Order of two Bloch levels at Γ in a base-centred orthorhombic lattice with space group Ccce

A particle in the infinite continuum has H = −∇² + V, with

V = 3 C₁ − 2.5 C₂ + 0.8 C₃
C₁ = cos x sin y sin z
C₂ = sin x cos y sin 2z
C₃ = cos 2y

The coordinates are the phases bᵢ·r of the conventional cell's reciprocal basis, so ∇² = ∂x² + 1.5∂y² + 0.5∂z², with energies in units of ħ²b₁²/2m. Reciprocal vectors G = (h, j, l) have integer entries with h + j even, and |G|² = h² + 1.5j² + 0.5l².

At Bloch vector k = (0, 0, 0), sector A is even under (x, y, z) → (x + π, y, −z), and odd under (−x, y, −z + π) and (x, −y, z + π). Sector B is odd under (−x + π, y, z + π), (x + π, y, −z) and (−x, −y, −z). Bound their lowest levels, E_A and E_B, and Δ = E_B − E_A.

Bounds are rounded outwards (lower ones down, upper ones up), and each term in a sum's upper bound is rounded up. Percentages, and bounds on Δ for this V, come from the printed numbers.

Term by term V ≥ −(3×1 + 2.5×1 + 0.8×1) = −6.3, and subdividing the cell proves V ≥ v = −3.81.

Sector A has symmetrized waves of kinetic energy 0.5, 3, 4.5, …, of which five are needed.

function | kinetic energy t | mean square
f₁ = cos z | 0.5 | 1/2
f₂ = sin x cos y sin z | 3 | 1/8
f₃ = cos x sin y sin 2z | 4.5 | 1/8
f₄ = cos 2y cos z | 6.5 | 1/4
f₅ = sin x cos y sin 3z | 7 | 1/8

C₁f₁ = (1/2) f₃
C₂f₁ = (1/2) f₂ + (1/2) f₅
C₃f₁ = f₄
Vf₁ = −1.25 f₂ + 1.5 f₃ + 0.8 f₄ − 1.25 f₅

So f₁ has energy θ = 0.5, and squared couplings (after normalization) w₂ = 1.25²/4 = 0.390625, w₃ = 1.5²/4 = 0.5625, w₄ = 0.8²/2 = 0.32 and w₅ = 1.25²/4 = 0.390625. Orthogonal to f₁, H ≥ t + v ≥ 3 − 3.81 = −0.81. By the Schur complement, any E below −0.81 with Σ w/(t + v − E) ≤ θ − E is a lower bound. At E = −1.15 the sum is 0.390625/0.34 + 0.5625/1.84 + 0.32/3.84 + 0.390625/4.34 ≤ 1.149 + 0.306 + 0.084 + 0.091 = 1.630, and θ − E = 1.65, so E_A ≥ −1.15. Temple's inequality gives nothing from f₁, since −0.81, the bound on the sector's second level, doesn't exceed θ. V averages 0.4 in f₂, so f₁ + u f₂ has energy (0.5 − 0.625 u + 0.85 u²)/(1 + 0.25 u²), and u = 0.41 gives E_A ≤ 0.38.

Sector B starts at t = 0.5, 2.5, 3, …, of which six are needed.

function | t | mean square
g₁ = sin z | 0.5 | 1/2
g₂ = cos x sin y | 2.5 | 1/4
g₃ = sin x cos y cos z | 3 | 1/8
g₄ = cos x sin y cos 2z | 4.5 | 1/8
g₅ = cos 2y sin z | 6.5 | 1/4
g₆ = sin x cos y cos 3z | 7 | 1/8

C₁g₁ = (1/2) g₂ − (1/2) g₄
C₂g₁ = (1/2) g₃ − (1/2) g₆
C₃g₁ = g₅
Vg₁ = 1.5 g₂ − 1.25 g₃ − 1.5 g₄ + 0.8 g₅ + 1.25 g₆

Here θ = 0.5, and w₂ = 1.5²/2 = 1.125, w₃ = 1.25²/4 = 0.390625, w₄ = 1.5²/4 = 0.5625, w₅ = 0.8²/2 = 0.32 and w₆ = 1.25²/4 = 0.390625. E must stay below 2.5 − 3.81 = −1.31. At E = −1.96 the sum is 1.125/0.65 + 0.390625/1.15 + 0.5625/2.65 + 0.32/4.65 + 0.390625/5.15 ≤ 1.731 + 0.340 + 0.213 + 0.069 + 0.076 = 2.429, and θ − E = 2.46, so E_B ≥ −1.96. Temple fails, as −1.31 ≤ θ. V averages −0.4 in g₂, so g₁ + u g₂ has energy (0.5 + 1.5 u + 1.05 u²)/(1 + 0.5 u²), and u = −0.7 gives E_B ≤ −0.02.

So far −2.34 ≤ Δ ≤ 1.13, which leaves the order open. Now let P project on a sector's n functions of least kinetic energy, listed above or not. Ritz's upper bound ignores the rest. Schur's lower bound keeps the couplings to them, but lowers V to −3.81 among them. Aronszajn's lowers W = V + 3.81 ≥ 0 to WP(PWP)⁻¹PW, and also bounds the second level, which Temple's inequality needs.

sector | n | Ritz (upper) | Schur | Aronszajn | Temple | (upper − best lower)/splitting | time
A | 1 | 0.50 | −1.15 | −1.01 | no bound | 290% | 4 ms
A | 5 | 0.22 | −0.04 | −0.01 | −0.15 | 44% | 4 ms
A | 12 | 0.1150 | 0.1086 | 0.1088 | 0.0889 | 1.2% | 4 ms
A | 27 | 0.11031 | 0.11015 | 0.11015 | 0.10920 | 0.031% | 6 ms
A | 63 | 0.1101797 | 0.1101762 | 0.1101763 | 0.1101398 | 0.00065% | 11 ms
B | 1 | 0.50 | −1.96 | −1.61 | no bound | 406% | 4 ms
B | 3 | −0.11 | −0.76 | −0.65 | −2.66 | 104% | 4 ms
B | 7 | −0.350 | −0.451 | −0.445 | −0.595 | 18% | 4 ms
B | 17 | −0.401 | −0.413 | −0.412 | −0.454 | 2.1% | 5 ms
B | 38 | −0.40976 | −0.41008 | −0.41007 | −0.41249 | 0.060% | 8 ms
B | 85 | −0.41002826 | −0.41002868 | −0.41002867 | −0.41003520 | 7.9×10⁻⁵% | 17 ms

Hence −0.52020837 ≤ Δ ≤ −0.52020456, and B is lower. Among all the levels at this k (uncertified), E_A is band 3 and E_B is band 2.

First-order perturbation theory gives Δ = 0, missing the splitting. Second order gives 0.5 − 0.390625/2.5 − 0.5625/4 − 0.32/6 − 0.390625/6.5 ≈ 0.090 for A, which is provably too low, by about 3.9% of |Δ|. For B it gives 0.5 − 1.125/2 − 0.390625/2.5 − 0.5625/4 − 0.32/6 − 0.390625/6.5 ≈ −0.473, which is provably too low, by about 12% of |Δ|.

By Hellmann–Feynman, ⟨C⟩ is a level's slope in that term's amplitude. Every term has mean 0 in f₁ and g₁. The means in the converged states are uncertified, and the last column is proved.

term | mean in state A | in state B | Δ without the term
C₁ | −0.12 | −0.41 | [−0.000001, 0.000001]
C₂ | 0.13 | 0.07 | [−0.589, −0.588]
C₃ | −0.12 | −0.27 | [−0.402, −0.401]